Bounds on the spread of a π₃ hole in all-trans-dodecahexaene

All-trans-dodecahexaene, C₁₂H₁₄, has the SMILES C=C/C=C/C=C/C=C/C=C/C=C, whose order numbers its heavy atoms. It is held planar, with these (y, z) in Å and their images under (y, z) → (−y, −z): C1 (−0.25, 6.78), C2 (0.38, 5.59), C3 (−0.29, 4.31), C4 (0.35, 3.11), C5 (−0.31, 1.84), C6 (0.33, 0.64), H on C1 (−1.34, 6.85), H on C1 (0.29, 7.72). The other hydrogens lie on the outer bisectors, with C–H = 1.09 Å. Ĥ is the Coulomb Hamiltonian of 8 of its 12 valence π electrons (78 electrons in all are frozen) in 8 orbitals: π₃² π₄² π₅² π₆² of Hartree–Fock (RHF) in 6-31G, and the lowest 4 of the 6 virtual π combinations closest to the STO-3G space. Its rounded integrals define a finite-basis problem, not the continuum one. Energies are in eV, with totals counted from E(RHF) = −462.303 Eh. The Fock levels are π₃ −11.54 (15% each on C11 and C2), π₄ −10.20 (14% each on C1 and C12), π₅ −8.47 (15% each on C1 and C12), π₆ −6.66 (13% each on C5 and C8), π₇ 3.15 (13% each on C5 and C8), π₈ 5.37 (14% each on C4 and C9), π₉ 7.62 and π₁₀ 9.50 (15% each on C11 and C2). Percentages are uncertified weights of orbitals on atoms and, below, of vectors in excitations i → a of the RHF determinant (only the largest are listed).

ψ is the lowest of 900 ¹Ag states (in C₂h). An electron is suddenly removed from π₃. Bound the probability F(t) that the ion is left less than t above ψ, from k Lanczos steps on the normalized hole state. Their diagonal and off-diagonal elements a_k and b_k are fixed by its first 2k energy moments (ψ comes from an untimed, verified diagonalization). Bounds are rounded outwards. Widths are taken from the printed bounds; other table entries, intermediate steps and diagnostics use unrounded values.

The π₃ spin orbital has occupation 0.9850, and its hole spreads over 1176 ²Au states with mean a₁ = 11.814, against Koopmans' 11.54. The variance, b₁² = 1.653², is 28% π₄ π₆ → π₇, 23% π₅ π₆ → π₈ and 13% π₅² → π₇. By Cantelli, F(8) ≤ 1.653²/(1.653² + 3.814²) ≈ 0.159 and F(20) ≥ 8.186²/(1.653² + 8.186²) ≈ 0.960.

With a₂ = 17.687 and b₂ = 6.059, the orthonormal polynomials at t = 14 are p₁ = 2.186/1.653 = 1.3224 and p₂ = (−3.687×1.3224 − 1.653)/6.059 = −1.0775. So a line at 14 can hold at most 1/(1 + 1.3224² + 1.0775²) ≈ 0.256. It does so when the Lanczos matrix is extended to 3×3 with the diagonal element 14 − 6.059×1.3224/(−1.0775) ≈ 21.4, which gives the rounded weights 0.7394 at 11, 0.2557 at 14 and 0.0049 at 26. By the Chebyshev–Markov–Stieltjes inequalities, its weight below t, without and with that line, encloses the true one: F(14) is in [0.739, 0.996]. No gap is needed.

The chain goes on with (a, b) = (27.0, 7.1), (35.3, 11.7), …, and 32 steps take 18 ms. The table bounds F(t), and its last row the most that any cell of a fine partition of the energy axis can hold:
t | k = 1 | k = 2 | k = 4 | k = 8 | k = 16 | k = 32
8 | [0, 0.159] | [0, 0.056] | [0, 0.004] | [0, 0.001] | [0, 0.001] | [0, 0.001]
10 | [0, 0.454] | [0, 0.290] | [0, 0.062] | [0, 0.004] | [0, 0.001] | [0, 0.001]
11 | [0, 0.805] | [0, 0.761] | [0, 0.711] | [0, 0.477] | [0, 0.106] | [0, 0.001]
12 | [0.012, 1] | [0.118, 0.984] | [0.559, 0.890] | [0.774, 0.822] | [0.798, 0.805] | [0.801, 0.802]
13 | [0.339, 1] | [0.536, 0.992] | [0.736, 0.923] | [0.794, 0.844] | [0.800, 0.814] | [0.801, 0.803]
14 | [0.636, 1] | [0.739, 0.996] | [0.788, 0.973] | [0.800, 0.937] | [0.801, 0.931] | [0.811, 0.920]
16 | [0.865, 1] | [0.879, 1] | [0.910, 0.998] | [0.953, 0.996] | [0.963, 0.995] | [0.984, 0.992]
20 | [0.960, 1] | [0.964, 1] | [0.989, 0.999] | [0.991, 0.999] | [0.993, 0.998] | [0.994, 0.997]
any one line | ≤ 1 | ≤ 0.97 | ≤ 0.86 | ≤ 0.82 | ≤ 0.81 | ≤ 0.81

Diagonalization (uncertified) finds the main lines 0.80 at 11.09 (72% π₃ hole), 0.11 at 13.95 (24% π₆² → π₉) and 0.070 at 15.13 (25% π₄ π₆ → π₇). The widest interval left, at t = 14, is 0.05 eV from the line at 13.95. By k = 32, at least 19% of the π₃ hole is provably outside its strongest line.

For each hole, the same bounds on F at a window's two ends bound the weight in it:
hole | occupation | a₁ | b₁ | k | heaviest Ritz line | window | weight in it
π₃ | 0.985 | 11.81 | 1.65 | 32 | 0.801 at 11.09 | 9 to 13 | [0.800, 0.803]
π₄ | 0.977 | 10.61 | 1.68 | 32 | 0.806 at 9.94 | 8 to 12 | [0.806, 0.807]
π₅ | 0.965 | 8.99 | 2.01 | 32 | 0.874 at 8.43 | 6 to 10 | [0.874, 0.875]
π₆ | 0.950 | 7.22 | 2.45 | 32 | 0.945 at 6.68 | 5 to 9 | [0.945, 0.946]